A renormalized lower bound for the XYZ chain in a field

Each site n ∈ ℤ has a spin ½, with Pauli matrices Xₙ, Yₙ, Zₙ, and

H = Σₙ [XₙXₙ₊₁ + 0.25 YₙYₙ₊₁ + 1.5 ZₙZₙ₊₁ − 0.75 Zₙ].

Bound the ground-state energy per site, e, by consistent marginals that a matrix-product tensor compresses.

Bounds are rounded outwards (lower ones down, upper ones up). Gaps come from the printed numbers.

Turning every second spin by π about z makes the summand −XₙXₙ₊₁ − 0.25 YₙYₙ₊₁ + 1.5 ZₙZₙ₊₁ − 0.75 Zₙ, and all below is in that frame. Take the matrix-product state with A(↑) = [[8, 5], [−5, −2]] and A(↓) = [[−7, 5], [−5, 3]]. On the entries 11, 12, 22 of a symmetric M, its transfer map M → ΣAMAᵀ is [[113, 10, 50], [−5, −87, 5], [50, −10, 13]], with leading eigenvalue 133.64. Contracting with the left and right fixed points [[0.706, 0.009], [0.009, 0.294]] and [[0.706, −0.009], [−0.009, 0.294]] (shown rounded) gives ⟨XₙXₙ₊₁⟩ = 0.4952, ⟨YₙYₙ₊₁⟩ = 0.4004, ⟨ZₙZₙ₊₁⟩ = −0.6891 and ⟨Zₙ⟩ = 0.0613, so e ≤ −1.6749. Bond dimension χ = 48 gives e ≤ −1.7580. The best product state found has −1.5000, which puts the correlation energy at about 0.2580. Gaps to −1.7580, in brackets below, are fractions of that.

Minimizing the energy over density matrices of a window whose left and right marginals agree gives e ≥ −2.75001 on 2 sites (385%), −1.942 on 3 (71%), −1.925 on 4 (65%), −1.820 on 5 (24%), −1.820 on 6 (24%), −1.788 on 7 (12%) and −1.788 on 8 (12%), the last in 8 s.

Beyond six sites, keep only ω = (1⊗W⊗1)ρ(1⊗W⊗1)ᵀ, of side 4χ², where W sends the inner spins to the product of their matrices: ↑↑ → [[39, 30], [−30, −21]], ↑↓ → [[−81, 55], [45, −31]], ↓↑ → [[−81, −45], [−55, −31]], ↓↓ → [[24, −20], [20, −16]], and so on. If R and L multiply in one more spin's matrix on the right and on the left, the next length's ω′ ⪰ 0 has tr_right ω′ = (1⊗R)ω(1⊗R)ᵀ and tr_left ω′ = (L⊗1)ω(L⊗1)ᵀ. The state is also averaged over the rotation by π about z, which the six-site ρ must respect. The true state meets all these conditions whatever the tensor, so each entry below is a lower bound on e. A column ends when it stalls, closes the gap or reaches a preset length.

sites | side of ρ | the tensor above | a χ = 3 tensor with energy −1.716 | a χ = 4 tensor with energy −1.7488
8 | 256 | −1.788 (12%), 0.08 s | −1.788 (12%), 0.2 s | −1.788 (12%), 2 s
12 | 4096 | −1.777 (7.4%), 0.1 s | −1.7678 (3.8%), 0.8 s | −1.7673 (3.6%), 9 s
16 | 65536 | −1.775 (6.6%), 0.2 s | −1.7640 (2.3%), 1 s | −1.7625 (1.7%), 14 s
24 | 2²⁴ | −1.774 (6.2%), 0.3 s | −1.7628 (1.9%), 3 s | −1.7609 (1.1%), 28 s
32 | 2³² | −1.774 (6.2%), 0.5 s | −1.7627 (1.8%), 4 s | not run

Compression leaves a gap of 0.0029 at best in this table, 10 times smaller than the 0.0300 of eight full sites. A random χ = 2 tensor gives −1.780 (8.5%) on 12 sites. Altogether −1.7609 ≤ e ≤ −1.7580. The lower bound comes from the table's entry for 24 sites and χ = 4, and the upper from the state with χ = 48, by separate certificates that are not printed.

uncertified mean, in the turned frame | optimum on 24 sites, χ = 4 | a trial state of large χ
XₙXₙ₊₁ | 0.4337 | 0.4196
YₙYₙ₊₁ | 0.3787 | 0.3692
ZₙZₙ₊₁ | −0.8185 | −0.8297
Zₙ | 0.0062 | 0.0021